Second-order bounds on the kinetic energy of H₂NO

H₂NO is planar (yz), with N–O in that order along the twofold axis z. It has N–H = 1.02 Å, N–O = 1.27 Å and ∠HNO = 121°. Ĥ is the Coulomb Hamiltonian of 11 electrons (6 more are frozen) in 9 orbitals: 4a₁² 1b₂² 5a₁² 1b₁² 2b₂² 2b₁¹ of Hartree–Fock (ROHF) in cc-pVDZ, and the 3 virtual combinations closest to the STO-3G space. Its rounded integrals define a finite-basis problem, not the continuum one. Energies are in Eh, with totals counted from E(ROHF) = −130.397 Eh. The spin-averaged Fock levels are 4a₁ −1.030 (47% on N), 1b₂ −0.741 (53% on N), 5a₁ −0.658 (65% on O), 1b₁ −0.548 (74% on N), 2b₂ −0.467 (82% on O), 2b₁ −0.120 (75% on O), 6a₁ 0.489 (55% on H), 3b₂ 0.637 (56% on H) and 7a₁ 0.699 (52% on N). Percentages are uncertified weights of orbitals on sets of like atoms and, below, of vectors in excitations i → a of the ROHF determinant (only the largest are listed).

ψ is the lowest of 1496 ²B₁ states (in C₂v), and A is the kinetic energy, ½Σp² over the 11 active electrons (in Eh). Operators are projected on these states. Enclose ⟨A⟩ in ψ with a width quadratic in the error of the trial states φ: Ritz vectors in the Hartree–Fock determinant's Krylov spaces. A sharp floor under the second level may be used. Bounds are rounded outwards. Widths are taken from the printed bounds; other table entries, intermediate steps and diagnostics use unrounded values.

As exceptions, shares of the width and ratios quoted in the text come from the printed numbers. The bound s on the sine of φ's angle to ψ is rounded up.

The one-electron matrix of A has the rounded eigenvalues 0.9, 0.97, 1.63, 2.27, 2.62, 2.65, 3.19, 3.3, 4.84. Filling the unrounded ones from either end with 6 up spins and 5 down spins gives A₋ = 19.4 ≤ A ≤ A₊ = 35.6. The second ²B₁ level (88% 1b₁ → 2b₁), rounded down, is β = 0.192. A verified Cholesky factorization of Ĥ − β plus a rank-one term proves that only ψ lies below it (this step needs the whole matrix, and is not timed below). Let E and a be the means in φ, r = (Ĥ − E)φ, σ = ‖r‖ and f = (A − a)φ. By Temple and Eckart, the sine of φ's angle to ψ is at most s = σ/√(σ² + (β − E)²).

For x ⊥ φ, subtracting [Ĥ, |x⟩⟨φ| − |φ⟩⟨x|] from A leaves ⟨A⟩ unchanged since ψ is an eigenstate (the hypervirial theorem). In φ, the mean becomes a′ = a − 2⟨r, x⟩ and the spread ρ = ‖f − Kx‖, where K is Ĥ − E projected off φ. Splitting ψ along and across φ then puts ⟨A⟩ between a′ ∓ 2sρ + s²(A∓ − a′ ∓ 2σ‖x‖), and solving Kx ≈ f removes the term linear in s.

Krylov 12 has E = −0.0770 and σ = 0.003840, so s = 0.003840/√(0.003840² + 0.2690²) ≈ 0.0143. It has a = 22.66271, ‖f‖ = 2.108 and ⟨r, f⟩ = −0.00113. On f, K has mean 1.1525 and root mean square 1.1979, so the best multiple is x = (1.1525/1.1979²) f = 0.803 f, with ρ = 2.108×√(1 − (1.1525/1.1979)²) ≈ 0.575. With x minimizing ρ among m vectors f, Kf, …:
m | ms | ρ | ‖x‖ | a′ | 2sρ | lower | upper
0 | – | 2.11 | 0 | 22.66271 | 0.0602 | 22.60 | 22.73
1 | 13 | 0.575 | 1.69 | 22.66452 | 0.0164 | 22.647 | 22.684
2 | 38 | 0.293 | 1.90 | 22.66506 | 0.00837 | 22.656 | 22.677
4 | 70 | 0.161 | 2.05 | 22.66567 | 0.00461 | 22.660 | 22.673
8 | 98 | 0.0514 | 2.21 | 22.66604 | 0.00147 | 22.6639 | 22.6702
16 | 150 | 0.000883 | 2.25 | 22.66601 | 2.52×10⁻⁵ | 22.6653 | 22.6687

At m = 16 the bounds are 22.66601 − 2.52×10⁻⁵ − 0.000204×(3.27 + 0.017) and 22.66601 + 2.52×10⁻⁵ + 0.000204×(12.93 + 0.017). The two terms in ρ are then 1.5% of the width, against 93% at m = 0. The last x is 31% 4a₁ → 6a₁, 25% 1b₁ → 2b₁ and 17% 2b₂ → 3b₂, and its largest contributions to a′ − a are 0.0017 (2b₂ → 3b₂), 0.00059 (5a₁ 1b₁ → 2b₁ 7a₁) and 0.00054 (1b₁ → 2b₁).

Diagonalization gives 22.666027, from which these errors are counted. Each row uses the first m within 15% of its best width (before clipping to A's range), and the last column divides its width by 0.140, the distance from ROHF's 22.526 to the uncertified true 22.666 (A₋ or A₊ marks a bound no better than that):
φ | dimension | σ | s | error of a | of the last a′ | width at m = 0 | m used | lower | upper | relative width
ROHF | 1 | 0.374 | 0.890 | −0.14 | −0.13 | 16 | 1 | A₋ | A₊ | 120
Krylov 2 | 2 | 0.128 | 0.445 | −0.051 | −0.023 | 7.0 | 4 | 21.7 | 25.5 | 27
Krylov 4 | 4 | 0.0465 | 0.172 | −0.024 | −0.0056 | 2.0 | 8 | 22.52 | 23.07 | 3.9
Krylov 6 | 6 | 0.0366 | 0.136 | −0.024 | −0.0025 | 1.5 | 8 | 22.57 | 22.92 | 2.5
Krylov 8 | 8 | 0.0210 | 0.0778 | −0.020 | −0.00063 | 0.77 | 16 | 22.644 | 22.745 | 0.72
Krylov 12 | 12 | 0.00384 | 0.0143 | −0.0033 | −1.2×10⁻⁵ | 0.13 | 16 | 22.6653 | 22.6687 | 0.024
Krylov 16 | 16 | 0.000526 | 0.00196 | 0.00014 | −1.9×10⁻⁷ | 0.018 | 16 | 22.666010 | 22.666080 | 0.00050

From Krylov 2 to Krylov 16, s falls 230-fold, the plain width 390-fold and the corrected one 54000-fold. The ROHF value, 22.5261368, is first excluded by Krylov 6, and Krylov 16 proves that correlation in this space raises ⟨A⟩ by 0.139873 to 0.139944 Eh. Of the uncertified shift, 0.140, changes of occupation (chiefly 5a₁ −0.030, 1b₁ −0.028, 2b₁ +0.026, 3b₂ +0.024 and 7a₁ +0.026) supply 0.118. The other 0.022 is off-diagonal, A_pq times the density matrix, with its largest terms from 2b₂–3b₂ (2×0.679×(−0.0445) ≈ −0.060), 1b₁–2b₁ (2×0.207×0.0947 ≈ 0.039) and 5a₁–6a₁ (2×0.427×(−0.0266) ≈ −0.023).

Changing N–O from 1.27 Å, with new orbitals, Krylov 16 gives:
N–O | ROHF | range | s | m | ρ | a′ | lower | upper
1.10 Å | 22.83 | [19.6, 37.4] | 0.00093 | 16 | 0.00057 | 22.900001 | 22.899997 | 22.900015
1.50 Å | 22.01 | [18.9, 33.4] | 0.0081 | 16 | 0.0019 | 22.2160 | 22.2157 | 22.2168
1.70 Å | 21.51 | [18.5, 32.2] | 0.049 | 16 | 0.0090 | 21.732 | 21.723 | 21.758
2.00 Å | 20.98 | [17.9, 31.1] | 0.29 | 8 | 0.095 | 21.3 | 20.9 | 22.2

So ⟨A⟩ falls at each step up to 1.70 Å.